Moment bounds for a linear bridge between formally e_g² and e_g³ ions

The cluster has five orbitals and seven electrons, with model parameters in eV:
- ion A: orbitals z² and x²−y² at ε = −5.4; U = 5, J = 0.8
- ligand L: orbital z at ε = 0; no interaction
- ion B: orbitals z² and x²−y² at ε = −7; U = 5, J = 0.8
Each atom has Σ εᵢnᵢ + U Σ nᵢ↑nᵢ↓, plus Kanamori's (U − 5J/2)nᵢnⱼ − 2J Sᵢ·Sⱼ + J(c†ᵢ↑c†ᵢ↓cⱼ↓cⱼ↑ + h.c.) for each pair of its orbitals. The hopping −t Σσ (c†ᵢσ cⱼσ + h.c.) has t = 1.5 for A(z²)–L(z) and B(z²)–L(z).

E(S) is this finite model's lowest energy with total spin S, measured from −18.2 eV, the rounded minimum without hopping. Do high-degree operators on single atoms or bilinears between atoms give the better lower bound?

Bounds are rounded outwards (lower ones down, upper ones up). Gaps and percentages come from the printed numbers, and those marked ≤ are rounded up.

Writing n(s) for n electrons with spin s, the interacting atoms have these lowest energies at and near their fillings:
- A: 1(1/2) at −5.4; 2(0) at −6.6; 2(1) at −8.2; 3(1/2) at −5.2
- B: 2(0) at −9.8; 2(1) at −11.4; 3(1/2) at −10; 4(0) at −6

Without hopping, a lowest state has 2(1) on A, 2(0) on L and 3(1/2) on B, at −8.2 − 10. With it, numerical eigenvectors give E(1/2) ≤ −1.37821 and E(3/2) ≤ −1.01016. For certified lower bounds we minimize ⟨H⟩ over symmetric moments that make ⟨X†Y⟩ positive semidefinite for X and Y in one list for the whole cluster, in a state annihilated by Σnᵢ − 7, by the total Sᶻ − S and S⁺, and by operators that lead to an impossible sector. The list always has 1, c, c† and the bilinears within each atom.

One route adds the bilinears between atoms, which gives the D, Q and G conditions. The other makes each interacting atom's density matrix positive, and adds the spin-½ parts of its cubic operators c†cc and quintic ones c†c†ccc, with adjoints, in which just one orbital, a hopping one, appears an odd number of times. For example, with A's orbitals numbered in order, the commutator of c₁↑ with that atom's energy is −5.4c₁↑ + 5n₁↓c₁↑ + 2.6n₂↑c₁↑ + 3.4n₂↓c₁↑ − 0.8S⁻₂c₁↓ + 0.8c†₁↓c₂↓c₂↑. Spin dressing adds Sᶻc↑ + S⁻c↓, with an ion's spin and another atom's hopping electron.

constraints | moments for each S | seconds | E(1/2) ≥ | E(3/2) ≥ | gap/|E(1/2)|
atomic density matrices | 91, 91 | 0.3 | −2.170 | −1.0981 | 57%
those + cubic | 155, 155 | 0.4 | −1.495 | −1.01017 | 8.5%
those + cubic + quintic | 283, 283 | 0.7 | −1.4570 | −1.01017 | 5.7%
DQG | 165, 165 | 0.3 | −1.37895 | −1.01017 | 0.054%
DQG + atomic density matrices | 175, 175 | 0.7 | −1.37895 | −1.01017 | 0.054%
both routes | 335, 335 | 0.9 | −1.37824 | −1.01017 | ≤0.01%
both + spin dressing | 421, 421 | 1.2 | −1.37824 | −1.01017 | ≤0.01%

For the doublet, which hopping takes down to −1.38 eV, the atomic route leaves 106 times the gap that DQG does. The trial states put the quartet 368.05 meV above the doublet, and the table proves at least 368.04 meV. These are some uncertified optimal moments for S = 1/2, each rounded on its own, where a hop is Σσ (c†c + h.c.).

mean of | first row | with cubic | DQG | last row | trial state, symmetrized
electrons in A(z²) | 1.159 | 1.121 | 1.247 | 1.247 | 1.247
electrons in A(x²−y²) | 1.284 | 1.235 | 1.002 | 1.000 | 1.000
electrons in L(z) | 1.554 | 1.602 | 1.644 | 1.643 | 1.643
electrons in B(z²) | 1.003 | 1.044 | 1.112 | 1.111 | 1.111
electrons in B(x²−y²) | 2.000 | 1.999 | 1.995 | 1.999 | 1.999
spin squared on A | 1.440 | 1.491 | 1.650 | 1.654 | 1.654
spin squared on B | 0.748 | 0.671 | 0.625 | 0.624 | 0.623
hop A(z²)–L(z) | 1.113 | 0.972 | 0.907 | 0.909 | 0.909
hop L(z)–B(z²) | 1.230 | 0.992 | 0.926 | 0.925 | 0.925
spin product of A and B | −0.563 | −0.619 | −0.679 | −0.680 | −0.680

Scaling every hopping changes the comparison as follows.

S | factor | E(S) ≤ | with cubic | gap | DQG | gap
1/2 | 0.25 | −0.0825 | −0.0895 | 8.5% | −0.1576 | 91%
1/2 | 0.5 | −0.3358 | −0.3664 | 9.1% | −0.3585 | 6.8%
1/2 | 2 | −4.84401 | −5.012 | 3.5% | −4.84403 | ≤0.01%
1/2 | 4 | −12.96936 | −13.082 | 0.87% | −12.96937 | ≤0.01%
3/2 | 0.25 | −0.080121 | −0.080125 | ≤0.01% | −0.080122 | ≤0.01%
3/2 | 0.5 | −0.30117 | −0.30118 | ≤0.01% | −0.30118 | ≤0.01%
3/2 | 2 | −2.85160 | −2.8531 | 0.053% | −2.85161 | ≤0.01%
3/2 | 4 | −6.92343 | −6.9428 | 0.28% | −6.92344 | ≤0.01%